Order of two Bloch levels at k = (1/2, 1/2, 0) in a rhombohedral lattice with space group R3̄c

A particle in the infinite continuum has H = −∇² + V, with

V = C₁ + 0.8 C₂
C₁ = cos(2x + 2z) + cos(2y − 2z) + cos(2x − 2y − 2z)
C₂ = [sin(2x − y) − sin(x − 2y) − sin(x + y)] sin 3z

The coordinates are the phases bᵢ·r of the conventional cell's reciprocal basis, so ∇² = ∂x² + ∂x∂y + ∂y² + 0.75∂z², with energies in units of ħ²b₁²/2m. Reciprocal vectors G = (h, j, l) have integer entries with j + l − h divisible by 3, and |G|² = h² + hj + j² + 0.75l².

At Bloch vector k = (1/2, 1/2, 0), sector A is odd under (x, y, z) → (−x, −y, −z) and (−y, −x, z + π). Sector B is even under (−y, −x, z + π) and (−x, −y, −z). Bound their lowest levels, E_A and E_B, and Δ = E_B − E_A.

Bounds are rounded outwards (lower ones down, upper ones up), and each term in a sum's upper bound is rounded up. Percentages, and bounds on Δ for this V, come from the printed numbers.

Term by term V ≥ −(1×3 + 0.8×3) = −5.4, and subdividing the cell proves V ≥ v = −3.6.

Sector A has symmetrized waves of kinetic energy 0.75, 1, 2.5, …, of which ten are needed.

function | kinetic energy t | mean square
f₁ = sin(x/2 + y/2) | 0.75 | 1/2
f₂ = sin(3x/2 − y/2 + 2z) − sin(x/2 − 3y/2 + 2z) | 4.75 | 1
f₃ = cos(x/2 + y/2) sin 3z | 7.5 | 1/4
f₄ = sin(5x/2 − 3y/2 − 2z) − sin(3x/2 − 5y/2 − 2z) | 7.75 | 1
f₅ = sin(3x/2 − 3y/2 + 3z) | 9 | 1/2
f₆ = sin(3x/2 − 3y/2 − 3z) | 9 | 1/2
f₇ = sin(5x/2 + y/2 + 2z) + sin(x/2 + 5y/2 − 2z) | 10.75 | 1
f₈ = sin(5x/2 − y/2 + 3z) + sin(x/2 − 5y/2 + 3z) | 12 | 1
f₉ = sin(5x/2 − y/2 − 3z) + sin(x/2 − 5y/2 − 3z) | 12 | 1
f₁₀ = cos(3x/2 + 3y/2) sin 3z | 13.5 | 1/4

C₁f₁ = −(1/2) f₂ + (1/2) f₄ + (1/2) f₇
C₂f₁ = −(1/2) f₃ + (1/2) f₅ − (1/2) f₆ − (1/4) f₈ + (1/4) f₉ + (1/2) f₁₀
Vf₁ = −0.5 f₂ − 0.4 f₃ + 0.5 f₄ + 0.4 f₅ − 0.4 f₆ + 0.5 f₇ − 0.2 f₈ + 0.2 f₉ + 0.4 f₁₀

So f₁ has energy θ = 0.75, and squared couplings (after normalization) w₂ = 0.5²×2 = 0.5, w₃ = 0.4²/2 = 0.08, w₄ = 0.5²×2 = 0.5, w₅ = 0.4² = 0.16, w₆ = 0.4² = 0.16, w₇ = 0.5²×2 = 0.5, w₈ = 0.2²×2 = 0.08, w₉ = 0.2²×2 = 0.08 and w₁₀ = 0.4²/2 = 0.08. W = V − v is nonnegative with mean 3.6 in f₁, so Cauchy–Schwarz gives W ≥ |Wf₁⟩⟨Wf₁|/⟨f₁, Wf₁⟩ (Aronszajn). This rank-one term lifts the lowest level of −∇² + v from −2.85 to at least E, for any E between that and the next level, −2.6, at which Σ w/(t + v − E) ≤ 3.6²/(E + 2.85) − 3.6. At E = −2.61 the left side is 0.5/3.76 + 0.08/6.51 + 0.5/6.76 + 0.32/8.01 + 0.5/9.76 + 0.16/11.01 + 0.08/12.51 ≤ 0.133 + 0.013 + 0.074 + 0.040 + 0.052 + 0.015 + 0.007 = 0.334 and the right is at least 50.4, so E_A ≥ −2.61. V averages 0 in f₂, so f₁ + u f₂ has energy (0.75 − 2 u + 9.5 u²)/(1 + 2 u²), and u = 0.12 gives E_A ≤ 0.63.

Sector B starts at t = 0.75, 2.25, 2.5, …, of which eight are needed.

function | t | mean square
g₁ = cos(x/2 + y/2) | 0.75 | 1/2
g₂ = cos(3x/2 − y/2 + 2z) + cos(x/2 − 3y/2 + 2z) | 4.75 | 1
g₃ = sin(x/2 + y/2) sin 3z | 7.5 | 1/4
g₄ = cos(5x/2 − 3y/2 − 2z) + cos(3x/2 − 5y/2 − 2z) | 7.75 | 1
g₅ = cos(5x/2 + y/2 + 2z) + cos(x/2 + 5y/2 − 2z) | 10.75 | 1
g₆ = cos(5x/2 − y/2 + 3z) − cos(x/2 − 5y/2 + 3z) | 12 | 1
g₇ = cos(5x/2 − y/2 − 3z) − cos(x/2 − 5y/2 − 3z) | 12 | 1
g₈ = sin(3x/2 + 3y/2) sin 3z | 13.5 | 1/4

C₁g₁ = (1/2) g₂ + (1/2) g₄ + (1/2) g₅
C₂g₁ = −(1/2) g₃ − (1/4) g₆ + (1/4) g₇ − (1/2) g₈
Vg₁ = 0.5 g₂ − 0.4 g₃ + 0.5 g₄ + 0.5 g₅ − 0.2 g₆ + 0.2 g₇ − 0.4 g₈

Here θ = 0.75, and w₂ = 0.5²×2 = 0.5, w₃ = 0.4²/2 = 0.08, w₄ = 0.5²×2 = 0.5, w₅ = 0.5²×2 = 0.5, w₆ = 0.2²×2 = 0.08, w₇ = 0.2²×2 = 0.08 and w₈ = 0.4²/2 = 0.08. Now W has mean 3.6, and E = −1.36 lies between −2.85 and −1.35. The sum is 0.5/2.51 + 0.08/5.26 + 0.5/5.51 + 0.5/8.51 + 0.16/9.76 + 0.08/11.26 ≤ 0.200 + 0.016 + 0.091 + 0.059 + 0.017 + 0.008 = 0.391, against 3.6²/1.49 − 3.6 ≥ 5.097, so E_B ≥ −1.36. V averages 0 in g₂, so g₁ + u g₂ has energy (0.75 + 2 u + 9.5 u²)/(1 + 2 u²), and u = −0.12 gives E_B ≤ 0.63.

So far −1.99 ≤ Δ ≤ 3.24, which leaves the order open. Now let P project on a sector's n functions of least kinetic energy, listed above or not. Ritz's upper bound ignores the rest. Schur's lower bound keeps the couplings to them, but lowers V to −3.6 among them. Aronszajn's lowers W = V + 3.6 ≥ 0 to WP(PWP)⁻¹PW, and also bounds the second level, which Temple's inequality needs.

sector | n | Ritz (upper) | Schur | Aronszajn | Temple | (upper − best lower)/splitting | time
A | 1 | 0.75 | −2.61 | −2.61 | no bound | 8982% | 6 ms
A | 3 | 0.75 | −0.19 | −0.05 | no bound | 2139% | 4 ms
A | 7 | 0.62 | 0.30 | 0.33 | no bound | 775% | 5 ms
A | 16 | 0.51 | 0.40 | 0.40 | −5.03 | 294% | 6 ms
A | 36 | 0.4380 | 0.4354 | 0.4355 | 0.2198 | 6.7% | 9 ms
A | 81 | 0.43608 | 0.43578 | 0.43579 | 0.39920 | 0.78% | 23 ms
A | 181 | 0.43582019 | 0.43581935 | 0.43581936 | 0.43561827 | 0.0022% | 82 ms
A | 277 | 0.43581946 | 0.43581940 | 0.43581939 | 0.43580464 | 0.00016% | 0.2 s
B | 1 | 0.75 | −1.36 | −1.36 | no bound | 5641% | 4 ms
B | 3 | 0.75 | −0.49 | −0.39 | no bound | 3048% | 5 ms
B | 7 | 0.63 | 0.36 | 0.38 | −1.24 | 668% | 5 ms
B | 16 | 0.544 | 0.440 | 0.444 | −0.141 | 267% | 7 ms
B | 36 | 0.4748 | 0.4729 | 0.4730 | 0.4459 | 4.8% | 11 ms
B | 80 | 0.47337 | 0.47320 | 0.47321 | 0.46937 | 0.43% | 26 ms
B | 176 | 0.47322621 | 0.47322563 | 0.47322563 | 0.47320049 | 0.0016% | 0.1 s

Hence 0.03740617 ≤ Δ ≤ 0.03740681, and A is lower. Among all the levels at this k (uncertified), E_A is band 1 and E_B is band 2.

First-order perturbation theory gives Δ = 0, missing the splitting. Second order gives 0.75 − 0.5/4 − 0.08/6.75 − 0.5/7 − 0.32/8.25 − 0.5/10 − 0.16/11.25 − 0.08/12.75 ≈ 0.432435 for A, which is provably too low, by about 9.0% of |Δ|. For B it gives 0.75 − 0.5/4 − 0.08/6.75 − 0.5/7 − 0.5/10 − 0.16/11.25 − 0.08/12.75 ≈ 0.471223, which is provably too low, by about 5.4% of |Δ|.

By Hellmann–Feynman, ⟨C⟩ is a level's slope in that term's amplitude. Every term has mean 0 in f₁ and g₁. The means in the converged states are uncertified, and the last column is proved.

term | mean in state A | in state B | Δ without the term
C₁ | −0.48 | −0.48 | [0.0380, 0.0381]
C₂ | −0.18 | −0.09 | [−0.000001, 0.000001]